The saturation field of the spin-½ Heisenberg kagome strip

Each cell n ∈ ℤ has spins aₙ, bₙ, cₙ, dₙ and fₙ of length ½ (ħ = 1), and

H = H₀ − h Sᶻ_total, with H₀ = Σₙ [aₙ·cₙ + bₙ·cₙ + cₙ·dₙ + cₙ·fₙ + aₙ·dₙ + bₙ·fₙ + dₙ·aₙ₊₁ + fₙ·bₙ₊₁].

Bracket h_sat, the least h at which the polarized state is a ground state.

Upper bounds are rounded up, after adding a tiny safety margin.

The polarized state has ⟨H₀⟩ = 2 per cell. A magnon (one spin lowered by a step) of momentum k costs an eigenvalue of h + T, where the Hermitian matrix T has

T_aa = −1.5, T_bb = −1.5, T_cc = −2, T_dd = −1.5, T_ff = −1.5, T_ab = 0, T_ac = 0.5, T_ad = 0.5 (1 + e^(−ik)), T_af = 0, T_bc = 0.5, T_bd = 0, T_bf = 0.5 (1 + e^(−ik)), T_cd = 0.5, T_cf = 0.5, T_df = 0.

With u = cos k, det(h + T) = (h² − 3h − 0.5u + 1.75)(h³ − 5h² − 0.5uh + 6.75h + 1.5u − 1.5). This is h(h − 0.5)(h − 2.5)³ at k = 0 and (h − 1.5)³(h² − 3.5h + 2) at k = π. Over all k, the largest root in h occurs at k = π. Below it a magnon lowers the energy, so h_sat ≥ h₁ = (7 + √17)/4 ≈ 2.780776.

For each spin let ν = ½ − Sᶻ and β = S⁺. Then, summing the quadratic form over sites, H = const + β†(h + T)β + V, with

V = Σₙ [ν(aₙ)ν(cₙ) + ν(bₙ)ν(cₙ) + ν(cₙ)ν(dₙ) + ν(cₙ)ν(fₙ) + ν(aₙ)ν(dₙ) + ν(bₙ)ν(fₙ) + ν(dₙ)ν(aₙ₊₁) + ν(fₙ)ν(bₙ₊₁)].

Every part is nonnegative at h₁, so h_sat = h₁ exactly.

For comparison, H is the sum of the translates of

K = a₁·c₁ + b₁·c₁ + c₁·d₁ + c₁·f₁ + a₁·d₁ + b₁·f₁ + d₁·a₂ + f₁·b₂ − h[(1/2) (aᶻ₁ + aᶻ₂ + bᶻ₁ + bᶻ₂) + cᶻ₁ + dᶻ₁ + fᶻ₁],

whose polarized state lies below all its states with 1, 2, 3 and 4 magnons beyond h ≈ 3.00000, 2.657, 2.235 and 1.948 respectively (no larger number needs more than the highest of these), so h_sat ≤ 3.00001. Adding to K the best terms that cancel between translates gives 2.78078.

With coupling g on fₙ·bₙ₊₁, the cluster a₁…d₂ confirms each h₁ as h_sat to 0.00001:

g | h₁ | reached at
−1 | (3 + √5)/2 ≈ 2.6180 | k ≈ 0.600π
0.25 | 2.6819 | k = π
0.5 | (4 + √2)/2 ≈ 2.7071 | k = π
1.5 | 3 | k = 0
2 | 3.5 | k = 0
3 | 4.5 | k = 0